The one-dimensional soft-Coulomb model of [Be–H–H]³⁺

Three electrons on a continuous line repel by w(r) = 1/√(r² + 0.5625), in atomic units. Fixed nuclei of charges 4, 1 and 1 at x = −2.25, −0.25 and 2.25 attract each with v(x) = −4/√((x + 2.25)² + 0.5625) − 1/√((x + 0.25)² + 0.5625) − 1/√((x − 2.25)² + 0.5625). E is the lowest doublet, and E′ the lowest quartet. Nuclear repulsion is not included.

Bounds, including those on v, orbital energies and Onsager's cost, are rounded outwards (lower ones down, upper ones up). Gaps and the percentage recovered come from the printed numbers.

Cutting the line at ±10 with Neumann conditions can only lower E, and v ≥ −0.698 outside. With one, two or three electrons out there, their repulsion dropped and the rest bounded as below, the energy is at least −8.744 − 0.698 = −9.442, −4.885 − 2 × 0.698 = −6.281 or −3 × 0.698 = −2.094. So a lower bound for |x| < 10 holds on the whole line, up to −9.442.

At the nuclei, v(−2.25) = −16/3 − 1/√4.5625 − 1/√20.8125 = −6.021, v(−0.25) = −4/√4.5625 − 4/3 − 1/√6.8125 = −3.589 and v(2.25) = −4/√20.8125 − 1/√6.8125 − 4/3 = −2.593. Inside the cuts, orbitals 1 to 5 have energies of at least −4.885, −3.368, −2.617, −2.147, −1.714. Dropping w gives E ≥ −2 × 4.885 − 3.368 = −13.138.

Onsager: w is positive definite, so the three electrons with countercharges 1.8, 0.7 and 0.2 at −2.25, −0.25 and 2.25 have energy ≥ 0, self-terms included. In place of their repulsion, v becomes −2.2/√((x + 2.25)² + 0.5625) − 0.3/√((x + 0.25)² + 0.5625) − 0.8/√((x − 2.25)² + 0.5625), at a cost of ½(3 + 1.8² + 0.7² + 0.2²)w(0) + 1.26w(2) + 0.14w(2.5) + 0.36w(4.5) ≤ 5.236. The new levels inside the cuts give E ≥ −2 × 2.459 − 1.511 − 5.236 = −11.665, recovering 65% of w's effect (about 2.28).

A preliminary trial state gives E ≤ −10.85. Bazley's inequality w ≥ P[P(w + c)⁻¹P]⁻¹P − c holds for any projection P and shift c > 0. If P keeps the orbital products with energy under the cutoff −10.85 + 3c, all others stay at or above −10.85, and a finite matrix gives the bound. Projected singly, the pairs in the orbitals (1,1,2), even or odd under exchange, would trade means for harmonic means:
pair | number | ⟨w⟩ | 1/⟨1/(w + 0.1)⟩ − 0.1
(1,1) even | 1 | 1.045 | 0.978
(1,2) odd | 1.5 | 0.759 − 0.108 ≈ 0.651 | 0.589
(1,2) even | 0.5 | 0.759 + 0.108 ≈ 0.867 | 0.750
First order is about −13.138 + 1.045 + 1.5 × 0.651 + 0.5 × 0.867 ≈ −10.683. The cutoff −10.55 keeps ten doublets and gives −10.915. The best trial state's main configurations in the first eight orbitals have these uncertified weights.
orbitals | energy | in that matrix's lowest state | in the best trial state
(1,1,2) | −2 × 4.885 − 3.368 = −13.138 | 0.8084 | 0.7799
(1,1,3) | −2 × 4.885 − 2.617 = −12.387 | 0.1482 | 0.1630
(1,1,4) | −2 × 4.885 − 2.147 = −11.917 | 0.0304 | 0.0376
(1,2,3) | −4.885 − 3.368 − 2.617 = −10.870 | 0.0076 | 0.0092
(1,1,5) | −2 × 4.885 − 1.714 = −11.484 | 0.0046 | 0.0050
(1,2,4) | −4.885 − 3.368 − 2.147 = −10.400 | left out | 0.0020
(2,2,3) | −2 × 3.368 − 2.617 = −9.353 | left out | 0.0005
all others | – | 0.0008 | 0.0028

Rayleigh–Ritz with walls at ±10 gives upper bounds, and gaps are relative to w's effect, 2.28.
c | cutoff | Neumann states | lower | upper | gap | time
0.1 | −10.55 | 10 | −10.915 | −10.843 | 3.2% | 30 ms
0.5 | −9.35 | 26 | −10.876 | −10.852 | 1.1% | 30 ms
1 | −7.85 | 78 | −10.8636 | −10.8547 | 0.39% | 40 ms
2 | −4.85 | 401 | −10.8583 | −10.8563 | 0.088% | 0.12 s
3 | −1.85 | 1252 | −10.85726 | −10.85665 | 0.027% | 1.2 s
So −10.85726 ≤ E ≤ −10.85665. The trial state has ⟨Σw⟩ ≈ 2.06 and largest natural occupations 1.995, 0.999, 0.004, 0.001, with 2.05, 0.83 and 0.12 electrons nearest to x = −2.25, −0.25 and 2.25.

The same method encloses the other state.
state | bound without w (inside the cuts) | main orbitals and weight | lower | upper | minus E
lowest quartet | −10.870 | (1,2,3), 76% | −9.34893 | −9.34853 | [1.50772, 1.50873]

Moving the three nuclei gives:
spacings | nuclear repulsion | that plus E | E′ − E
1, 1.5 | 4w(1) + w(1.5) + 4w(2.5) = 5.3288 | [−6.9659, −6.9635] | [1.84426, 1.84715]
1.5, 2 | 4w(1.5) + w(2) + 4w(3.5) = 3.9708 | [−7.4949, −7.4928] | [1.5985, 1.6022]
2, 2.5 | 4w(2) + w(2.5) + 4w(4.5) = 3.132583 | [−7.72468, −7.72406] | [1.50772, 1.50873]
2.5, 3 | 4w(2.5) + w(3) + 4w(5.5) = 2.5765 | [−7.8390, −7.8371] | [1.4811, 1.4844]
3.5, 4 | 4w(3.5) + w(4) + 4w(7.5) = 1.8939 | [−7.9270, −7.9233] | [1.4372, 1.4423]
The total falls at each step outwards.